Eight electrons in a three-dimensional parabolic dot

N = 8 electrons have H = Σ½(pᵢ² + rᵢ²) + ΣV(rᵢⱼ) on ℝ³, in oscillator units, with V = 0.25/r for each of 28 pair distances r. This is Hooke's atom with ω = 16 in atomic units. E is the ground-state energy.

Bounds are rounded outwards (lower ones down, upper ones up), and the constants in the Onsager bound in the safe direction. Gaps come from the printed numbers.

Filling shells gives 2 × 1.5 + 6 × 2.5 = 18 for V = 0, of which 16.5 is internal. Keeping fractions x of the internal kinetic energy and y of the trap leaves 16.5√(xy).

Tangent: convexity in r² gives 1/r ≥ 3/(2 × 2.3) − r²/(2 × 2.3³). Over 28 pairs that uses 8 × 0.25/2.3³ = 0.16438 of the trap, so E ≥ 1.5 + 16.5√0.83562 + 10.5/2.3, at least 21.14.

Pairs: give them 0.1 of the kinetic energy and 0.27 of the trap, as 0.2p²/8 + 0.27r²/16 + 0.25/r each. Its levels are certified to be at least 0.2293 if even and 0.2426 if odd, and the Young diagram [2⁴] allows the most even pairs, (28 − 8)/2 = 10. So E ≥ 1.5 + 16.5√(0.9 × 0.73) + 10 × 0.2293 + 18 × 0.2426 ≥ 21.53. Giving them everything, as Hall and Post do, yields 20.64.

Onsager: centre a countercharge 8 on the centre of mass, ρ = 0, filling a ball of radius 2.25. Its potential is at least 12(1 − ρ²/15.1875)/2.25, and its self-energy is 38.4/2.25. Spreading each electron in a ball of radius 2.25/∛8 costs at most 0.9∛8/2.25. As field energy is positive, ΣV + 0.17559 × ½Σρᵢ² ≥ 0.25 × (25.600 − 6.400) up to rounding, so E ≥ 1.5 + 16.5√0.82441 + 4.800, at least 21.28.

From above, take the closed-shell determinant at internal frequency Ω. By relative quanta q, with 1/r in units of √(Ω/2π):
q | pairs | ⟨1/r⟩ | product
0 | 7 | 2 | 14.000
1 | 18 | 4/3 | 24.000
2 | 3 | 7/6 | 3.500
The sum is 41.500, so the energy is 1.5 + 8.25(Ω + 1/Ω) + 4.139√Ω, and Ω = 0.89 gives E ≤ 22.02.

Relative to the shift 22.02 − 18, the gaps are 22% for the tangent, 12% for pairs and 18% for Onsager, so 21.53 ≤ E ≤ 22.02.

For other N:
N | free | tangent point | tangent bound | radius | Onsager | Ω | upper
4 | 8 | 2.15 | 8.71 | 2.15 | 8.67 | 0.93 | 8.93
7 | 15.5 | 2.25 | 17.87 | 2.25 | 17.94 | 0.9 | 18.55
9 | 21.5 | 2.35 | 25.42 | 2.3 | 25.64 | 0.89 | 26.53
16 | 46 | 2.6 | 57.91 | 2.5 | 59.29 | 0.85 | 61.22